Bound states of a network with seven attractive vertices and one lead

The wires are AB, CF, DF, GH of length 1; AC, AD, BE, CG, EG of length 2. A half-infinite lead starts at C. A continuous ψ has the energy ∫ψ′² + Σαψ(vertex)², with α = −2 at A, B, F and G; α = −1 at D, E and H; α = 0 at C. Count the levels λ = −κ² below the continuum, and bound them.

Bounds on λ and κ are rounded outwards (lower ones down, upper ones up), and for the supersolution κ coth κℓ is rounded down and κ/sinh κℓ up. Percentages come from the printed bounds, and are rounded up.

For given vertex values, named after the vertices, the least energy is approached with ψ linear on the wires and nearly constant on the leads:

−B²/2 + 2C² + D²/2 − 2AB − AC − AD − BE − 2CF − CG − 2DF − EG − 2GH
= −(1/2)(B + 2A + E)² + (1/2)(D − A − 2F)² + (1/2)(E + 2A − G)² − 2(F + A/2 + C/2)² + (5/2)(C − G/5)² − (3/5)(G − 5A/3 + 5H/3)² + (5/3)(A − H)².

With three negative squares, there are exactly three negative levels. Only seven squares appear, so there is also a bounded solution at exactly zero energy.

Cutting every wire at its midpoint lowers all levels, and forcing ψ = 0 at a vertex's neighbours raises the lowest. Either way, each attractive vertex is left at the centre of a star, whose κ solves one equation.

vertex | cut star | pinned star
A, G | κ[tanh(κ/2) + 2 tanh(κ)] = 2, κ ≤ 1.005 | unbound: Σ1/ℓ = 2 ≥ 2
B | κ[tanh(κ/2) + tanh(κ)] = 2, κ ≤ 1.362 | κ[coth(κ) + coth(2κ)] = 2, κ ≥ 0.742
D | κ[tanh(κ/2) + tanh(κ)] = 1, κ ≤ 0.888 | unbound: Σ1/ℓ = 3/2 ≥ 1
E | κ[2 tanh(κ)] = 1, κ ≤ 0.772 | unbound: Σ1/ℓ = 1 ≥ 1
F | κ[2 tanh(κ/2)] = 2, κ ≤ 1.544 | unbound: Σ1/ℓ = 2 ≥ 2
H | κ[tanh(κ/2)] = 1, κ ≤ 1.544 | unbound: Σ1/ℓ = 1 ≥ 1

So −2.39 ≤ λ₁ ≤ −0.550.

For given vertex values, the least energy plus κ²∫ψ² is a quadratic form. Its matrix Q has the diagonal α + κ×(leads) + Σκ coth κℓ and the off-diagonals −κ/sinh κℓ. At κ = 1.15, (κ coth κℓ, κ/sinh κℓ) is (1.406, 0.810) for ℓ = 1; (1.173, 0.233) for ℓ = 2. Rounded down and applied to (5, 9, 2, 4, 4, 6, 11, 22), Q gives

A: 1.752×5 − 0.810×9 − 0.233×(2 + 4) = 0.072
B: 0.579×9 − 0.810×5 − 0.233×4 = 0.229
C: 4.902×2 − 0.233×(5 + 11) − 0.810×6 = 1.216
D: 1.579×4 − 0.233×5 − 0.810×6 = 0.291
E: 1.346×4 − 0.233×(9 + 11) = 0.724
F: 0.812×6 − 0.810×(2 + 4) = 0.012
G: 1.752×11 − 0.233×(2 + 4) − 0.810×22 = 0.054
H: 0.406×22 − 0.810×11 = 0.022

Such a positive vector with no negative row (a supersolution) makes Q positive semidefinite, so λ₁ ≥ −1.3225. In general Q has one negative pivot for each level below −κ². Take the pivots from A to H.

At κ = 1.143 they are 1.74, 0.189, 4.78, 1.47, 1.03, 0.190, 1.64, 0.0012, and at 1.142 the negative one is H's −0.00079, so −1.3065 ≤ λ₁ ≤ −1.3041.
At κ = 1.104 they are 1.64, 0.095, 4.55, 1.30, 0.518, −0.109, 1.83, 0.0075, and at 1.103 the negative ones are F's −0.14 and H's −0.00087, so −1.2189 ≤ λ₂ ≤ −1.2166.
At κ = 1.013 they are 1.42, −0.137, 4.57, 1.51, 1.55, 0.0022, 1.33, −0.219, and at 1.012 the negative ones are B's −0.14, F's −0.00070 and H's −0.17, so −1.0262 ≤ λ₃ ≤ −1.0241.

Against those upper bounds, κ² of the deepest cut stars overstates the binding energies by at most 83%, 96% and 82%, and the supersolution, with κ set just above the numerical ground state's, overstates the first by at most 1.5%.